Excited levels of the Tietz potential, bounded by tangent power laws

In the continuum in three dimensions, H = −½∇² + V(r) in atomic units, with V(r) = −60/(r(1 + r)²). A level (n,ℓ) has n radial nodes and angular momentum ℓ. Bound (1,4), (2,2), (3,1), (2,3), (4,0) and (6,0), with errors relative to each level's binding energy.

Bounds are rounded outwards (lower ones down, upper ones up). Errors and gaps come from the printed numbers.

Here V′ = 60(1 + 3r)/(r²(1 + r)³) is positive, and V″ = −120(1 + 4r + 6r²)/(r³(1 + r)⁴). If V is a convex function of h(r), each tangent c + a h lies below V and bounds every level from below, by min–max. Concavity gives upper bounds. Any contact radius t is valid. The tables round the best t, and give the tangent's a and c, the level in the potential a h, and the bound that results. Errors are measured from the middle of the node count's intervals, in the last table.

For h = −1/r, rV″ + 2V′ = −360/(1 + r)⁴ is negative, so V is concave in h. Then a = 60(1 + 3t)/(1 + t)³ and c = 120/(1 + t)³. The Coulomb levels give E ≤ c − 0.5a²/N², with N = n + ℓ + 1. This is best where t³V′ = 60t(1 + 3t)/(1 + t)³ equals N².
level | N | t | a | c | level of a h | upper | error
(2,2) | 5 | 0.62 | 40.36 | 28.23 | −32.58 | −4.3 | 62%
(3,1) | 5 | 0.62 | 40.36 | 28.23 | −32.58 | −4.3 | 66%
(4,0) | 5 | 0.62 | 40.36 | 28.23 | −32.58 | −4.3 | 68%
No tangent was found that puts (1,4), (2,3) or (6,0) appreciably below the threshold.

From below, V ≥ −60/r gives E ≥ −1800/N²: −50.0 for (1,4), −72.0 for (2,2), −72.0 for (3,1), −50.0 for (2,3), −72.0 for (4,0) and −36.8 for (6,0).

A validated node count gives the true levels. They are shown with the gap between the best bounds above (or the threshold, for want of an upper one), the uncertified mean radius, and the local power 1 + rV″/V′ there:
level | E between | envelope gap | ⟨r⟩ | power
(1,4) | −0.5984 and −0.5983 | 8360% | 1.76 | −2.07
(2,2) | −11.32 and −11.31 | 598% | 0.786 | −1.62
(3,1) | −12.778 and −12.777 | 530% | 0.804 | −1.63
(2,3) | −1.903 and −1.902 | 2630% | 1.54 | −2.00
(4,0) | −13.510 and −13.509 | 501% | 0.812 | −1.64
(6,0) | −1.019 and −1.018 | 3610% | 2.58 | −2.28

Of the five steps between these levels in order of energy, the envelopes prove none. Concavity in −1/r itself (Baumgartner–Grosse–Martin) puts (2,3) below (1,4), (3,1) below (2,2) and (4,0) below (3,1), in fact by 1.3, 1.5 and 0.73.